Ground-state bootstrap of two coupled Kerr oscillators with one-photon driving

Bosonic modes a and b have, with no cut-off on the number of quanta,
  H = a†²a² + 3(a† + a) + b†²b² + 3(b† + b) − 0.25(a†b† + ab).
Bound its lowest eigenvalue E₀ on both sides.

Bounds, including derived ones, are rounded outwards (lower ones down, upper ones up). Widths and growth factors come from the printed numbers, and keep two significant digits.

Means are taken in a ground state, averaged over (a, b) → (b, a) and complex conjugation, so they are real. The equations of motion are
  [a, H] = 2a†a² − 0.25b† + 3
  [b, H] = 2b†b² − 0.25a† + 3
Stationarity, ⟨[O, H]⟩ = 0, gives
  O = a: 2⟨a†a²⟩ − 0.25⟨b⟩ + 3 = 0
  O = a²: 4⟨a†a³⟩ + 2⟨a²⟩ − 0.5⟨b†a⟩ + 6⟨a⟩ = 0
  O = ab: 2⟨a†a²b⟩ + 2⟨b†ab²⟩ − 0.25⟨a†a⟩ − 0.25⟨b†b⟩ + 3⟨a⟩ + 3⟨b⟩ − 0.25 = 0
  O = b: 2⟨b†b²⟩ − 0.25⟨a⟩ + 3 = 0
No operator lowers the ground energy, so ⟨O†[H, O]⟩ ≥ 0:
  O = a: −2⟨a†²a²⟩ + 0.25⟨ab⟩ − 3⟨a⟩ ≥ 0
  O = a†: 2⟨a†²a²⟩ + 4⟨a†a⟩ − 0.25⟨ab⟩ + 3⟨a⟩ ≥ 0
  O = a†a: 0.25⟨ab⟩ − 3⟨a⟩ ≥ 0
  O = a†b: 2⟨a†²b†a²b⟩ − 2⟨a†b†²ab²⟩ + 0.25⟨a†a²b⟩ + 4⟨a†b†ab⟩ − 0.25⟨b†ab²⟩ − 2⟨b†²b²⟩ − 3⟨a†ab⟩ + 3⟨b†ab⟩ + 0.5⟨ab⟩ − 3⟨b⟩ ≥ 0

For a short certificate, H equals −11.96 + v†Gv, where the positive pivots of G's Gaussian elimination show that it is a sum of squares:
  v = (b†b, a†a, b, a, b†, a†, 1), G = [1, 0, −0.632, −0.046, 0.632, 0.046, −1.6; 0, 1, −0.046, −0.632, 0.046, 0.632, −1.6; −0.632, −0.046, 1.667, −0.024, 0, −0.125, 2.93; −0.046, −0.632, −0.024, 1.667, −0.125, 0, 2.93; 0.632, 0.046, 0, −0.125, 0.533, 0.024, −0.562; 0.046, 0.632, −0.125, 0, 0.024, 0.533, −0.562; −1.6, −1.6, 2.93, 2.93, −0.562, −0.562, 10.894], pivots ≈ 1.0, 1.0, 1.3, 1.3, 0.0027, 0.0027, 0.019
So E₀ ≥ −11.96.

By themselves, squares O†O with O above degree 2 add nothing, since their leading terms can't cancel. They count in the rows that impose both ⟨O†O⟩ ≥ 0 and ⟨O†[H, O]⟩ ≥ 0. The table has the least and greatest ⟨H⟩ that the constraints allow, for all O up to a degree, from exactly checked semidefinite duals. The width between them is relative to 0.817, the best upper bound's gain over the best coherent state, whose energy is about −10.979.

constraints | free moments | lower | upper | width | seconds
squares only | 21 | −11.79681 | none | — | 0.02
both, degree 2 | 29 | −11.79680 | −11.648 | 0.18 | 0.09
both, degree 3 | 66 | −11.79588363 | −11.79588235 | 1.6×10⁻⁶ | 0.4

A trial state with 30 oscillator states a mode gives E₀ ≤ −11.79588317. With constraints left out at degree 3, each bound's distance from the opposite end of the best interval, [−11.79588363, −11.79588317], grows by the factor in brackets:

restriction | lower | upper
O above degree 2 only annihilates | −11.79648 (×1300) | −11.7905 (×4200)
O above degree 2 has at most one creation operator | −11.79614 (×560) | −11.7945 (×1100)
no O above degree 2 mixes modes | −11.795899 (×34) | −11.795806 (×61)
⟨O†[H, O]⟩ ≥ 0 only to degree 2, stationarity kept | −11.795931 (×100) | −11.79489 (×780)
⟨O†O⟩ only to degree 2 | −11.79644 (×1200) | −11.7910 (×3800)

With ⟨H⟩ at most the trial state's energy, the constraints bound other means, beside uncertified values.

mean of | certified at degree 3 | an optimum with squares only
a†a | [1.58450, 1.58451] | 1.59
a†²a² | [1.79828, 1.79829] | 1.80
a† + a | [−2.43865, −2.43864] | −2.44
a†² + a² | [2.41233, 2.41234] | 2.41
a†b + b†a | [2.93785, 2.93787] | 2.94
a†b† + ab | [3.04239, 3.04240] | 3.04
a†b†ab | [2.56253, 2.56254] | 2.56

The best coherent state, rounded to a = −1.2 and b = −1.2, gives E₀ ≤ −10.972. The ratio ⟨a†²a²⟩/⟨a†a⟩² is in [0.7162, 0.7163], so the number distribution is narrower than Poisson's. The variance of a + a† is in [0.6343, 0.6344], below the vacuum's 1. The covariance of a†a and b†b is positive, in [0.05185, 0.05190].